Order of two Bloch levels at Γ in a body-centred tetragonal lattice with space group I4₁cd

A particle in the infinite continuum has H = −∇² + V, with

V = 8 C₁ − 8 C₂
C₁ = sin 2x sin y cos z − sin x sin 2y sin z
C₂ = sin 3x sin 2y cos z + sin 2x sin 3y sin z

The coordinates are the phases bᵢ·r of the conventional cell's reciprocal basis, so ∇² = ∂x² + ∂y² + 1.5∂z², with energies in units of ħ²b₁²/2m. Reciprocal vectors G = (h, j, l) have integer entries with h + j + l even, and |G|² = h² + j² + 1.5l².

At Bloch vector k = (0, 0, 0), sector A is even under (x, y, z) → (x, −y, z + π), and odd under (−x, y, z + π). Sector B is odd under (−x, y, z + π) and (−y + π, −x, z + π/2). Bound their lowest levels, E_A and E_B, and Δ = E_B − E_A.

Bounds and percentage ranges are rounded outwards (lower limits down, upper ones up), and each term in a sum's upper bound is rounded up. Percentages, and bounds on Δ for this V, come from the printed numbers.

Term by term V ≥ −(8×2 + 8×2) = −32, and subdividing the cell proves V ≥ v = −14.

Sector A has symmetrized waves of kinetic energy 2, 2.5, 2.5, …, of which 15 are needed.

function | kinetic energy t | mean square
f₁ = sin x cos y | 2 | 1/4
f₂ = sin y sin z | 2.5 | 1/4
f₃ = cos 2x sin y sin z | 6.5 | 1/8
f₄ = cos 2x sin y cos z | 6.5 | 1/8
f₅ = cos x sin 2y sin z | 6.5 | 1/8
f₆ = cos x sin 2y cos z | 6.5 | 1/8
f₇ = sin 3y sin z | 10.5 | 1/4
f₈ = cos 3x sin 2y sin z | 14.5 | 1/8
f₉ = cos 3x sin 2y cos z | 14.5 | 1/8
f₁₀ = cos 2x sin 3y sin z | 14.5 | 1/8
f₁₁ = cos 2x sin 3y cos z | 14.5 | 1/8
f₁₂ = cos 4x sin y cos z | 18.5 | 1/8
f₁₃ = cos x sin 4y sin z | 18.5 | 1/8
f₁₄ = cos 4x sin 3y cos z | 26.5 | 1/8
f₁₅ = cos 3x sin 4y sin z | 26.5 | 1/8

C₁f₁ = −(1/4) f₂ + (1/4) f₃ + (1/4) f₆ − (1/4) f₇ − (1/4) f₉ + (1/4) f₁₀
C₂f₁ = (1/4) f₄ + (1/4) f₅ − (1/4) f₈ + (1/4) f₁₁ − (1/4) f₁₂ + (1/4) f₁₃ − (1/4) f₁₄ − (1/4) f₁₅
Vf₁ = −2 f₂ + 2 f₃ − 2 f₄ − 2 f₅ + 2 f₆ − 2 f₇ + 2 f₈ − 2 f₉ + 2 f₁₀ − 2 f₁₁ + 2 f₁₂ − 2 f₁₃ + 2 f₁₄ + 2 f₁₅

So f₁ has energy θ = 2, and squared couplings (after normalization) w₂ = 2² = 4, w₃ = 2²/2 = 2, w₄ = 2²/2 = 2, w₅ = 2²/2 = 2, w₆ = 2²/2 = 2, w₇ = 2² = 4, w₈ = 2²/2 = 2, w₉ = 2²/2 = 2, w₁₀ = 2²/2 = 2, w₁₁ = 2²/2 = 2, w₁₂ = 2²/2 = 2, w₁₃ = 2²/2 = 2, w₁₄ = 2²/2 = 2 and w₁₅ = 2²/2 = 2. W = V − v is nonnegative with mean 14 in f₁, so Cauchy–Schwarz gives W ≥ |Wf₁⟩⟨Wf₁|/⟨f₁, Wf₁⟩ (Aronszajn). This rank-one term lifts the lowest level of −∇² + v from −12 to at least E, for any E between that and the next level, −11.5, at which Σ w/(t + v − E) ≤ 14²/(E + 12) − 14. At E = −11.52 the left side is 4/0.02 + 8/4.02 + 4/8.02 + 8/12.02 + 4/16.02 + 4/24.02 ≤ 200.000 + 1.991 + 0.499 + 0.666 + 0.250 + 0.167 = 203.573 and the right is at least 394.333, so E_A ≥ −11.52. V averages 0 in f₂, so f₁ + u f₂ has energy (2 − 4 u + 2.5 u²)/(1 + u²), and u = 0.88 gives E_A ≤ 0.24.

Sector B starts at t = 2, 2.5, 2.5, …, of which nine are needed.

function | t | mean square
g₁ = sin x sin y | 2 | 1/4
g₂ = cos x cos z − cos y sin z | 2.5 | 1/2
g₃ = cos 2x cos y cos z + cos x cos 2y sin z | 6.5 | 1/4
g₄ = cos 2x cos y sin z − cos x cos 2y cos z | 6.5 | 1/4
g₅ = cos 3x cos z − cos 3y sin z | 10.5 | 1/2
g₆ = cos 3x cos 2y cos z − cos 2x cos 3y sin z | 14.5 | 1/4
g₇ = cos 3x cos 2y sin z + cos 2x cos 3y cos z | 14.5 | 1/4
g₈ = cos 4x cos y cos z + cos x cos 4y sin z | 18.5 | 1/4
g₉ = cos 4x cos 3y cos z + cos 3x cos 4y sin z | 26.5 | 1/4

C₁g₁ = (1/4) g₂ + (1/4) g₄ − (1/4) g₅ + (1/4) g₆
C₂g₁ = (1/4) g₃ − (1/4) g₇ − (1/4) g₈ + (1/4) g₉
Vg₁ = 2 g₂ − 2 g₃ + 2 g₄ − 2 g₅ + 2 g₆ + 2 g₇ + 2 g₈ − 2 g₉

Here θ = 2, and w₂ = 2²×2 = 8, w₃ = 2² = 4, w₄ = 2² = 4, w₅ = 2²×2 = 8, w₆ = 2² = 4, w₇ = 2² = 4, w₈ = 2² = 4 and w₉ = 2² = 4. Now W has mean 14, and E = −11.53 lies between −12 and −11.5. The sum is 8/0.03 + 8/4.03 + 8/8.03 + 8/12.03 + 4/16.03 + 4/24.03 ≤ 266.667 + 1.986 + 0.997 + 0.666 + 0.250 + 0.167 = 270.733, against 14²/0.47 − 14 ≥ 403.021, so E_B ≥ −11.53. V averages 0 in g₂, so g₁ + u g₂ has energy (2 + 8 u + 5 u²)/(1 + 2 u²), and u = −0.65 gives E_B ≤ −0.58.

So far −11.77 ≤ Δ ≤ 10.94, which leaves the order open. Now let P project on a sector's n functions of least kinetic energy, listed above or not. Ritz's upper bound ignores the rest. Schur's lower bound keeps the couplings to them, but lowers V to −14 among them. Aronszajn's lowers W = V + 14 ≥ 0 to WP(PWP)⁻¹PW, and also bounds the second level, which Temple's inequality needs.

sector | n | Ritz (upper) | Schur | Aronszajn | Temple | (upper − best lower)/splitting | time
A | 1 | 2.00 | −11.89 | −11.52 | no bound | 3395% | 4 ms
A | 3 | 0.24 | −10.83 | −10.07 | no bound | 2589% | 4 ms
A | 8 | −0.48 | −7.75 | −6.58 | no bound | 1532% | 4 ms
A | 19 | −1.57 | −4.24 | −3.62 | no bound | 515% | 6 ms
A | 43 | −2.31 | −2.83 | −2.77 | no bound | 116% | 11 ms
A | 103 | −2.582 | −2.627 | −2.624 | −11.767 | 11% | 36 ms
A | 214 | −2.6139 | −2.6159 | −2.6158 | −3.1689 | 0.48% | 0.1 s
B | 1 | 2.00 | −12.26 | −11.53 | no bound | 3397% | 4 ms
B | 3 | −0.58 | −8.68 | −7.84 | no bound | 1823% | 4 ms
B | 8 | −1.78 | −4.77 | −4.11 | no bound | 585% | 4 ms
B | 21 | −2.61 | −3.40 | −3.27 | −6.23 | 166% | 6 ms
B | 54 | −2.983 | −3.024 | −3.021 | −3.414 | 9.5% | 12 ms
B | 123 | −3.01240 | −3.01322 | −3.01319 | −3.02919 | 0.20% | 35 ms
B | 275 | −3.0130856 | −3.0130896 | −3.0130896 | −3.0132280 | 0.0010% | 0.2 s

Hence −0.3991896 ≤ Δ ≤ −0.3972856, and B is lower. The table's percentages take the splitting as 0.3982376. Among all the levels at this k (uncertified), E_A is shared by bands 3 and 4 and E_B is band 2.

First-order perturbation theory gives Δ = 0, missing the splitting. Second order gives 2 − 4/0.5 − 8/4.5 − 4/8.5 − 8/12.5 − 4/16.5 − 4/24.5 ≈ −9.294 for A, which is provably too low, by 1673% to 1681% of |Δ|. For B it gives 2 − 8/0.5 − 8/4.5 − 8/8.5 − 8/12.5 − 4/16.5 − 4/24.5 ≈ −17.765, which is provably too low, by 3695% to 3714% of |Δ|.

With λV in place of V, the two unrounded second-order sums predict Δ ≈ −8.471 λ².

λ | predicted | certified Δ
−1 | −8.47 | [−0.400, −0.397]
0.25 | −0.529 | [−0.180, −0.179]
0.5 | −2.12 | [−0.319, −0.318]
1 | −8.47 | [−0.400, −0.397]
2 | −33.9 | [−0.295, −0.257]
4 | −136 | [−0.36, 0.29]